Landau levels with both Rashba and Dresselhaus coupling

An electron in the continuum plane has H = ½π² + 0.6(σ_xπ_y − σ_yπ_x) + 0.8(σ_xπ_x − σ_yπ_y) + ½σ_z, with π = p + ½(−y, x) for a field B = 1, Pauli matrices σ and ħ = m = e = 1. With n the Landau index, the parity (−1)ⁿσ_z is conserved. Enclose E, the lowest Landau level of parity +1.

Bounds, including intermediate ones, are rounded outwards (lower ones down, upper ones up). Relative gaps come from the printed numbers.

The state (n, σ_z) has energy (n + ½) + ½σ_z. The Rashba term joins (n, ↑) to (n + 1, ↓), with the squared element 2·1·0.6²(n + 1) = 0.72(n + 1). The Dresselhaus term joins (n, ↓) to (n + 1, ↑), with 1.28(n + 1). The sector is a chain with energies aᵢ and bonds bᵢ from i to i + 1:
i | n, spin | aᵢ | bᵢ²
0 | 0, ↑ | 1 | 0.72
1 | 1, ↓ | 1 | 2.56
2 | 2, ↑ | 3 | 2.16
3 | 3, ↓ | 3 | 5.12
4 | 4, ↑ | 5 | 3.6
5 | 5, ↓ | 5 | 7.68
6 | 6, ↑ | 7 | 5.04
7 | 7, ↓ | 7 | 10.24
8 | 8, ↑ | 9 | 6.48
9 | 9, ↓ | 9 | 12.8
10 | 10, ↑ | 11 | 7.92
11 | 11, ↓ | 11 | 15.36

Completing the square on the lowering operator leaves 0.5 + 0.5 − 0.72 = 0.28 for ↑ and 0.5 − 0.5 − 1.28 = −1.28 for ↓, so H ≥ −1.28.

Cutting the chain gives upper bounds. For lower bounds, Cauchy–Schwarz trades each bond b of the tail for shifts −w and −b²/w of its two sites. If the tail then stays above ε, there are at most as many levels below ε as negative pivots dᵢ = aᵢ − ε − bᵢ²/dᵢ₊₁.

Keep 5 sites, with w alternating between 0.89 and 1.3 from b₄ on. Site 5 becomes 5 − 1.3 − 3.6/0.89 ≥ −0.345, and site 6 becomes 7 − 0.89 − 7.68/1.3 ≥ 0.202. Every two sites these rise by 0.38 and 0.031. At ε = −0.483:
  d₄ = 5.483 − 0.89 ≈ 4.593
  d₃ = 3.483 − 5.12/4.593 ≈ 2.36826
  d₂ = 3.483 − 2.16/2.36826 ≈ 2.570938
  d₁ = 1.483 − 2.56/2.570938 ≈ 0.48725
  d₀ = 1.483 − 0.72/0.48725 ≈ 0.0053
With no negative pivots, E ≥ −0.483. The plain cut at ε = −0.468 has
  d₄ = 5.468
  d₃ = 3.468 − 5.12/5.468 ≈ 2.5316
  d₂ = 3.468 − 2.16/2.5316 ≈ 2.6148
  d₁ = 1.468 − 2.56/2.6148 ≈ 0.48896
  d₀ = 1.468 − 0.72/0.48896 ≈ −0.0045
With one negative pivot, E ≤ −0.468.

Keep 10 sites, with w alternating between 1.3 and 0.78 from b₉ on. Site 10 becomes 11 − 0.78 − 12.8/1.3 ≥ 0.3738461, and site 11 becomes 11 − 1.3 − 7.92/0.78 ≥ −0.4538462. Every two sites these rise by 0.031 and 0.15. At ε = −0.4809747:
  d₉ = 9.4809747 − 1.3 ≈ 8.180975
  d₈ = 9.4809747 − 6.48/8.180975 ≈ 8.688893
  d₇ = 7.4809747 − 10.24/8.688893 ≈ 6.3024586
  d₆ = 7.4809747 − 5.04/6.3024586 ≈ 6.6812868
  d₅ = 5.4809747 − 7.68/6.6812868 ≈ 4.33149553
  d₄ = 5.4809747 − 3.6/4.33149553 ≈ 4.649852983
  d₃ = 3.4809747 − 5.12/4.649852983 ≈ 2.379864618
  d₂ = 3.4809747 − 2.16/2.379864618 ≈ 2.573360047
  d₁ = 1.4809747 − 2.56/2.573360047 ≈ 0.486166374
  d₀ = 1.4809747 − 0.72/0.486166374 ≈ 0.00000021
With no negative pivots, E ≥ −0.4809747. The plain cut at ε = −0.4809735 has
  d₉ = 9.4809735
  d₈ = 9.4809735 − 6.48/9.4809735 ≈ 8.7974994
  d₇ = 7.4809735 − 10.24/8.7974994 ≈ 6.3170064
  d₆ = 7.4809735 − 5.04/6.3170064 ≈ 6.68312723
  d₅ = 5.4809735 − 7.68/6.68312723 ≈ 4.33181088
  d₄ = 5.4809735 − 3.6/4.33181088 ≈ 4.649912288
  d₃ = 3.4809735 − 5.12/4.649912288 ≈ 2.379877461
  d₂ = 3.4809735 − 2.16/2.379877461 ≈ 2.573363745
  d₁ = 1.4809735 − 2.56/2.573363745 ≈ 0.486166604
  d₀ = 1.4809735 − 0.72/0.486166604 ≈ −0.00000029
With one negative pivot, E ≤ −0.4809735.

In exact arithmetic, with gaps relative to the cyclotron energy 1:
sites | first w | lower | upper | relative gap | seconds
1 | 1.8 | −0.9 | 1.1 | 2.0 | 0.02
2 | 1.3 | −0.72 | 0.16 | 0.88 | 0.03
3 | 0.98 | −0.51 | −0.31 | 0.20 | 0.04
4 | 1.3 | −0.499 | −0.422 | 0.077 | 0.04
5 | 0.89 | −0.483 | −0.468 | 0.015 | 0.04
6 | 1.3 | −0.4816 | −0.4779 | 0.0037 | 0.04
8 | 1.3 | −0.480985 | −0.480900 | 8.5e-5 | 0.04
10 | 1.3 | −0.4809747 | −0.4809735 | 1.2e-6 | 0.04
12 | 1.3 | −0.4809745611 | −0.4809745515 | 9.6e-9 | 0.04

The eigenstate's weights on sites 0 to 9 are about 0.1723, 0.5249, 0.2029, 0.0774, 0.0183, 0.0035, 6.0e-4, 7.7e-5, 1.0e-5 and 9.8e-7 (uncertified). They give ⟨σ_z⟩ ≈ −0.212.

The first three levels of each parity:
parity | level | lower | upper
+1 | 1 | −0.48098 | −0.48097
+1 | 2 | 0.69955 | 0.69956
+1 | 3 | 1.48232 | 1.48233
−1 | 1 | −0.69243 | −0.69242
−1 | 2 | 0.26420 | 0.26421
−1 | 3 | 1.51086 | 1.51087
The ground level has parity −1, and the first gap lies between 0.21144 and 0.21146, against 1 without spin–orbit coupling.